Hydrogen in a spherical cavity: Temple and Lehmann bounds

In atomic units, H = −½∇² − 1/r acts in the 3D continuum region r < 1.5, with ψ = 0 at r = 1.5. Enclose E, the second level with ℓ = 1. Levels are counted within that sector.

Bounds, including intermediate ones, are rounded outwards (lower ones down, upper ones up). Gaps and percentages come from the printed numbers.

If E < ρ ≤ E₃, the third level, then (H − E)(H − ρ) ≥ 0. That gives Temple's E ≥ ⟨H⟩ − variance/(ρ − ⟨H⟩) whenever ⟨H⟩ < ρ. Removing the wall at r = 1.5 lowers every level, to the Coulomb level n = 1 + 3 = 4, so E₃ ≥ −1²/(2·4²) = −0.03125. A share 0.069 of the kinetic energy holds −1/r above its level n = 2, −0.125/0.069. The other 0.931 sees the empty cavity, whose third level exceeds 26.42, so E₃ ≥ 0.931·26.42 − 0.125/0.069 ≥ 22.78. The tangent 1/r ≤ (11/32)/r² + 8/11 turns the empty cavity's Bessel order 3/2 into 5/4. That function's third positive zero exceeds 10.54, so E₃ ≥ 10.54²/4.5 − 8/11 ≥ 23.95. Rounding down, take ρ = 23.

Put r = 1.5x and write the radial function as r f(x). On 0 < x < 1,
  Hf = [−2x f″ − 8f′ − 6f]/(9x).
The measure is x⁴ dx, and f needs f(1) = 0. The first four basis functions are
  f₁ = 1 − x,  Hf₁ = (2/9)/x + 2/3
  f₂ = x − x²,  Hf₂ = −(8/9)/x + 14/9 + (2/3)x
  f₃ = x² − x³,  Hf₃ = −20/9 + (10/3)x + (2/3)x²
  f₄ = x³ − x⁴,  Hf₄ = −4x + (50/9)x² + (2/3)x³
i, j | ⟨fᵢ, fⱼ⟩ | ⟨fᵢ, Hfⱼ⟩ | ⟨Hfᵢ, Hfⱼ⟩
1, 1 | 1/105 | 1/30 | 218/1215
1, 2 | 1/168 | 22/945 | 223/1215
2, 2 | 1/252 | 73/3780 | 388/1701
1, 3 | 1/252 | 13/756 | 106/567
2, 3 | 1/360 | 1/63 | 283/1134
3, 3 | 1/495 | 53/3780 | 163/567
1, 4 | 1/360 | 5/378 | 3221/17010
2, 4 | 1/495 | 149/11340 | 2228/8505
3, 4 | 1/660 | 109/8910 | 5311/17010
4, 4 | 1/858 | 1/90 | 19538/56133

The 2×2 secular equation 135ε² − 2232ε + 5816 = 0 has roots 3.2412 and 13.293 (rounded up), so E ≤ 13.293. Lehmann's vector, which maximizes the Temple bound, is near
  f = f₁ − f₂ = 1 − 2x + x²,
  Hf = (10/9)/x − 8/9 − (2/3)x,
with ⟨H⟩ = 23/6 ≈ 3.833 and variance 10.79. Subtracting 10.79/19.17 ≈ 0.563 gives E ≥ 3.270.
The 3×3 secular equation 18ε³ − 819ε² + 8980ε − 21076 = 0 has roots 3.2321, 11.949 and 30.320 (rounded up), so E ≤ 11.949. Lehmann's vector is near
  f = 7f₁ − 18f₂ + 10f₃ = 7 − 25x + 28x² − 10x³,
  Hf = (158/9)/x − 410/9 + (64/3)x + (20/3)x²,
with ⟨H⟩ = 275/23 ≈ 11.957 and variance 10.11. Subtracting 10.11/11.04 ≈ 0.916 gives E ≥ 11.041.
The 4×4 secular equation ε⁴ − 98.2222ε³ + 2775.10ε² − 25460.7ε + 56497.9 ≈ 0 has roots 3.2311, 11.716, 26.110 and 57.167 (rounded up), so E ≤ 11.716. Lehmann's vector is near
  f = 5f₁ + f₂ − 28f₃ + 20f₄ = 5 − 4x − 29x² + 48x³ − 20x⁴,
  Hf = (2/9)/x + 604/9 − (518/3)x + (832/9)x² + (40/3)x³,
with ⟨H⟩ = 467675/39492 ≈ 11.842 and variance 3.158. Subtracting 3.158/11.16 ≈ 0.283 gives E ≥ 11.559.

More polynomials close the gap, which is given relative to Δ = E₃ − E ≈ 12.9:
functions | Ritz upper | Temple with Ritz's vector | Lehmann lower | gap/Δ | seconds
2 | 14 | 2 | 3 | 0.85 | 0.002
3 | 11.95 | 10.92 | 11.09 | 0.067 | 0.003
4 | 11.72 | 11.20 | 11.57 | 0.012 | 0.004
5 | 11.682 | 11.657 | 11.671 | 8.5e-4 | 0.004
7 | 11.679578 | 11.679457 | 11.679517 | 4.7e-6 | 0.008
9 | 11.679573119 | 11.679572920 | 11.679573026 | 7.2e-9 | 0.01

The lower bound that each floor gives, with four functions (the last is min Hψ/ψ for a polynomial with two nodes):
floor | ρ | Lehmann
free atom | −0.03125 | no bound
shared kinetic energy | 22.78 | 11.567
inverse-square tangent | 23.95 | 11.592
local energy | 24.6 | 11.604
At ρ = 23, raising the lower bound from 11.57 to 11.679573026 closes 73% of the 4-function gap.

Local-energy bounds on the same level with ∂ψ/∂r = −σψ at r = 1.5:
σ | lower | upper
0 | 6.403 | 6.404
0.7 | 6.907 | 6.908
7 | 9.675 | 9.676
∞ (ψ = 0) | 11.679 | 11.680